The head of the 1 ← 0 band of ¹¹²Cd³²S

For the ¹Σ⁺ state of ¹¹²Cd³²S, let ρ = r/(2.26 Å) > 0 be the scaled bond length and z = 1 − 1/ρ. At rotational quantum number J, in cm⁻¹,

H_J = 0.1327(−d²/dρ² + J(J + 1)/ρ²) + V, V = 266100z² − 393000z³ − 417000z⁴ − 781000z⁵ + 19000000z⁶.

The constant B = 0.1327 belongs to the reduced mass 24.867 u. V was fitted to CCSD(T)/def2-TZVPP energies from 2.05 to 2.60 Å (rms error 1 cm⁻¹ about its unrounded minimum) and made to keep a single well outside that range; the rounded numbers define H_J.

Its eigenvalues are E(v, J), v = 0, 1, …. The R branch has lines R(J) = E(1, J + 1) − E(0, J). Find a J at which they stop rising and turn back, and prove it. All claims are about this model, not about experiment.

Bounds, including derived ones, are rounded outwards (lower ones down, upper ones up). Widths come from the rounded bounds, not all of which are printed.

An uncertified grid solution has rotational constants B₀ = 0.1323498 and B₁ = 0.1316435. With m = J + 1 the lines are then near 372.18 + 0.2639933m − 0.0007063m², highest at J ≈ 185.9. The centrifugal term −4Dm³, with D = 0.1327²/266100 = 6.62×10⁻⁸, moves this to 169.53, and the grid's own lines peak at J = 162. A proof needs opposite signs for

R(162) − R(161) = E(1, 163) − E(1, 162) − E(0, 162) + E(0, 161),
R(163) − R(162) = E(1, 164) − E(1, 163) − E(0, 163) + E(0, 162).

Upper bounds alone decide neither. Sharp lower bounds up to v = 1 need a rough one on v = 2. Sturm's theorem gives V ≥ 189000(z + 0.003)² − 7 on z < 1. This Kratzer potential has the exact levels 189000·1.003²·(1 − g/n²) − 7, with g = 189000/0.1327 = 1424265.26 and n = v + ½ + √(g + (J + ½)²). Hence E(2, 161) ≥ 4185 (n = 1206.803745), E(2, 162) ≥ 4226.5 (n = 1206.938255), E(2, 163) ≥ 4268.2 (n = 1207.073580) and E(2, 164) ≥ 4310.1 (n = 1207.209720).

At J = 163, the 2 functions ρ^(1373 + k) exp(−1350ρ), k = 0, 1, have Ritz values θ = 3677.574, 4030.557, rounded up. The residuals (H − θᵢ)φᵢ of the Ritz vectors have the Gram matrix

G ≈ [46.36, −9.846; −9.846, 179.9].

The distances to 4268.2 are d = 590.6, 237.6. Lehmann's lower bounds are the eigenvalues of the matrix form of Temple's formula,

θᵢδᵢⱼ − Gᵢⱼ/√(dᵢdⱼ) ≈ [3677.495, 0.026; 0.026, 4029.800],

namely E(0, 163) ≥ 3677.495 and E(1, 163) ≥ 4029.799.

The table's first two rows take their upper bounds from ρ^1373 to ρ^1374, times exp(−1350ρ), and each later row adds one power at either end. Widths of enclosures are relative to 2B = 0.2654, the spacing of lines near the band's origin. Bounds that are not printed are kept to 7 decimals. Lehmann's times leave out optimizing the Kratzer potential and the exponents.

lower bounds | width of E(0, 163) | width of E(1, 163) | R(162) − R(161) | R(163) − R(162) | time
Kratzer | 10100% | 26600% | [−98, 98] | [−98, 98] | 200 ms
Lehmann, 2 functions | 30% | 286% | [−0.9, 0.9] | [−0.9, 0.9] | 20 ms
Lehmann, 4 functions | 0.14% | 282% | [−0.8, 0.8] | [−0.8, 0.8] | 20 ms
Lehmann, 6 functions | 0.019% | 0.31% | [0.0008, 0.0027] | [−0.0011, 0.0008] | 20 ms
Lehmann, 8 functions | 3.8×10⁻⁵% | 0.011% | [0.001739, 0.001793] | [−0.000169, −0.000106] | 30 ms
Lehmann, 10 functions | 3.8×10⁻⁵% | 0.00023% | [0.0017669, 0.0017683] | [−0.0001361, −0.0001346] | 40 ms
Lehmann, 12 functions | 3.8×10⁻⁵% | 3.8×10⁻⁵% | [0.0017674, 0.0017678] | [−0.0001356, −0.0001352] | 50 ms

Both signs are first decided with 8 functions. The last row gives

J | E(0, J) | E(1, J + 1) | R(J)
161 | [3593.8100383, 3593.8100384] | [3988.6448546, 3988.6448547] | [394.8348162, 394.8348164]
162 | [3635.5484227, 3635.5484228] | [4030.3850066, 4030.3850067] | [394.8365838, 394.8365840]
163 | [3677.5300357, 3677.5300358] | [4072.3664842, 4072.3664843] | [394.8364484, 394.8364486]

So the R branch of ¹¹²Cd³²S turns back at J = 162, about 22.7 cm⁻¹ above the band's origin. The rigid estimate 185.9 is 24 lines too late, and the corrected one, 169.53, is 8 lines too late.

Gaps and ratios use the printed bounds unless stated. Intermediate decimals and uncertified values are each rounded from full precision, but the formula for the lines and both estimates of J use the printed constants.